Ground-state bootstrap of three coupled Kerr oscillators with two-photon driving

Bosonic modes a, b and c have, with no cut-off on the number of quanta,
  H = a†²a² − a†a − 0.5(a†² + a²) + b†²b² − b†b − 0.5(b†² + b²) + c†²c² − c†c − 0.5(c†² + c²) + 0.5(a†²b + b†a²) + 0.5(a†²c + c†a²).
Bound its lowest eigenvalue E₀ on both sides.

Bounds, including derived ones, are rounded outwards (lower ones down, upper ones up). Widths and growth factors come from the printed numbers.

Means are taken in a ground state, averaged over a → −a, (b, c) → (c, b) and complex conjugation, so they are real. The equations of motion are
  [a, H] = 2a†a² + a†b + a†c − a† − a
  [b, H] = 2b†b² + 0.5a² − b† − b
  [c, H] = 2c†c² + 0.5a² − c† − c
Stationarity, ⟨[O, H]⟩ = 0, gives
  O = b: 2⟨b†b²⟩ + 0.5⟨a²⟩ − 2⟨b⟩ = 0
  O = a²: 4⟨a†a³⟩ + 2⟨a†ab⟩ + 2⟨a†ac⟩ − 2⟨a†a⟩ + ⟨b⟩ + ⟨c⟩ − 1 = 0
  O = b²: 4⟨b†b³⟩ + ⟨a²b⟩ − 2⟨b†b⟩ − 1 = 0
  O = c²: 4⟨c†c³⟩ + ⟨a²c⟩ − 2⟨c†c⟩ − 1 = 0
  O = b†a²: 4⟨a†b†a³⟩ − 2⟨b†²a²b⟩ − 0.5⟨a†²a²⟩ + 2⟨a†b†ab⟩ + 2⟨a†c†ab⟩ + ⟨a²b⟩ + ⟨b†a²⟩ − 2⟨a†ab⟩ + ⟨b†b⟩ + ⟨c†b⟩ − ⟨b⟩ = 0
No operator lowers the ground energy, so ⟨O†[H, O]⟩ ≥ 0:
  O = a: −2⟨a†²a²⟩ − ⟨b†a²⟩ − ⟨c†a²⟩ + ⟨a²⟩ + ⟨a†a⟩ ≥ 0
  O = a†: 2⟨a†²a²⟩ + ⟨b†a²⟩ + ⟨c†a²⟩ − ⟨a²⟩ + 3⟨a†a⟩ − 1 ≥ 0
  O = b: −2⟨b†²b²⟩ − 0.5⟨b†a²⟩ + ⟨b²⟩ + ⟨b†b⟩ ≥ 0
  O = b†: 2⟨b†²b²⟩ + 0.5⟨b†a²⟩ − ⟨b²⟩ + 3⟨b†b⟩ − 1 ≥ 0
  O = a†a: −2⟨b†a²⟩ − 2⟨c†a²⟩ + 2⟨a²⟩ ≥ 0
  O = a†b: 2⟨a†²b†a²b⟩ − 2⟨a†b†²ab²⟩ − 0.5⟨a†b†a³⟩ + ⟨b†²a²b⟩ + ⟨b†c†a²b⟩ − ⟨b†a²b⟩ + ⟨a†ab²⟩ + 4⟨a†b†ab⟩ − 2⟨b†²b²⟩ − 0.5⟨b†a²⟩ + ⟨b²⟩ ≥ 0

By themselves, squares O†O with O above degree 2 add nothing, since their leading terms can't cancel. They count in the rows that impose both ⟨O†O⟩ ≥ 0 and ⟨O†[H, O]⟩ ≥ 0. The table has the least and greatest ⟨H⟩ that the constraints allow, for all O up to a degree, from exactly checked semidefinite duals. The width between them is relative to 0.641, the best upper bound's gain over the best coherent state, whose energy is about −6.453.

constraints | free moments | lower | upper | width | seconds
squares only | 39 | −7.272 | none | — | 0.05
both, degree 2 | 68 | −7.271 | −1.111 | 9.6 | 0.2
both, degree 3 | 240 | −7.168 | −2.799 | 6.8 | 8

A trial state with 18 oscillator states a mode gives E₀ ≤ −7.094. With constraints left out at degree 3, each bound's distance from the opposite end of the best interval, [−7.168, −7.094], grows by the factor in brackets:

restriction | lower | upper
O above degree 2 only annihilates | −7.235 (×1.9) | −1.630 (×1.3)
O above degree 2 has at most one creation operator | −7.200 (×1.4) | −2.126 (×1.2)
no O above degree 2 mixes modes | −7.215 (×1.6) | −2.408 (×1.1)
⟨O†[H, O]⟩ ≥ 0 only to degree 2, stationarity kept | −7.170 (×1.0) | −2.241 (×1.1)
⟨O†O⟩ only to degree 2 | −7.261 (×2.3) | −2.093 (×1.2)

With ⟨H⟩ at most the trial state's energy, the constraints bound other means, beside uncertified values.

mean of | certified at degree 3 | an optimum with squares only
a†a | [2.28, 2.43] | 2.44
b†b | [1.614, 1.668] | 1.67
a†²a² | [4.52, 5.10] | 4.84
a†² + a² | [4.09, 4.44] | 4.18
a†b†ab | [3.62, 3.90] | 3.99

The best coherent state, rounded to a = 1.5, b = −1.2 and c = −1.2, gives E₀ ≤ −6.450. The ratio ⟨a†²a²⟩/⟨a†a⟩² is in [0.76, 0.99], so the number distribution is narrower than Poisson's.